A one-dimensional cluster A₂B with contact forces

The real line holds two bosons A of mass 3 and one particle B of mass 1. H = Σpᵢ²/2mᵢ + Σgᵢⱼδ(xᵢ − xⱼ) over three pairs (ħ = 1), where g(AA) = −2 and g(AB) = −1. Is A₂B stable, and where is the bottom E of its spectrum?

Decimal bounds, including those on the margin of stability, are rounded outwards (lower ones down, upper ones up). Percentages come from the printed bounds.

A pair of reduced mass μ has the cusp exp(−κ|x|), with κ = −μg: κ(AA) = 2 × 3/2 = 3 and κ(AB) = 1 × 3/4 = 3/4. So A₂ is bound at −½ × 3 × 2 = −3 and AB is bound at −½ × 3/4 × 1 = −3/8.

Hall–Post: the internal kinetic energy is the sum of the pairs' relative ones with weights (mᵢ + mⱼ)/7, and each weight divides that pair's energy. That gives E ≥ −3/(6/7) − 2 × (3/8)/(4/7) = −77/16 = −4.81250.

Barta: E is at least the least Hψ/ψ of any positive ψ. The product ψ of the three cusps cancels every δ, and decays in each gap at the rate a = Σκ of the pairs spanning it. With vᵢ = −∂ᵢ ln ψ/mᵢ, the two orderings up to reflection have
ordering | a | v | Hψ/ψ = −Σ½mv² | probability
AAB | 15/4, 3/2 | −5/4, 3/4, 3/2 | −75/32 − 27/32 − 9/8 = −69/16 | 5/6
ABA | 15/4, 15/4 | −5/4, 0, 5/4 | −75/32 − 75/32 = −75/16 | 1/6
The least value, in ABA, proves E ≥ −75/16 = −4.68750. The probabilities go as 1/Πa, halved for ABA with no separate mirror image, and averaging gives E ≤ −35/8 = −4.37500.

The v need not be a gradient. Squaring ∂ᵢ + mᵢvᵢ proves E ≥ −max Σ½mv² whenever the separation speeds of two neighbours, before and after their exchange, add up to at least −2g: 4 for AA and 2 for AB. The optimum rounds to this, with v reversed and negated in mirror images.
ordering | v | Σ½mv²
AAB | −1.26, 0.74, 1.53 | 4.37325
ABA | −1.21, 0, 1.21 | 4.3923
In AAB, for instance, AA has 2 × 2 = 4 and AB has 0.79 + 1.21 = 2 with ABA. Hence E ≥ −4.3923.

For an upper bound, let the rate in a gap depend freely on the two groups that it separates: a = 3.7 for A–AB and 1.5 for B–A₂.
ordering | probability | v | Σ½mv² | contacts Σga
AAB | 0.8315 | −37/30, 11/15, 1.5 | 4.213 | −7.4 − 1.5 = −8.9
ABA | 0.1685 | −37/30, 0, 37/30 | 4.563 | −3.7 − 3.7 = −7.4
The unrounded entries give E ≤ −4.37486, and sums of 3, 8 and 24 such functions, with identical particles told apart and then symmetrized, give −4.37573, −4.37586 and −4.37587 (0.37 s).

Against E ≤ −4.37587, relative gaps are 10% for Hall–Post, 7.1% for Barta and 0.015% for the unrounded v, whose bound is −4.37653 (4 ms). Uncertified, the optimum's multipliers (and the trial state) give probability 0.825 (0.829) to AAB and 0.175 (0.171) to ABA, while ⟨δ⟩ is 3.11 (3.11) for AA and 1.27 (1.27) for AB.

Thresholds are −3 for B + A₂ and −3/8 for A + AB. So A₂B is stable, by at least 1.37587 and at most 1.37653, against B + A₂.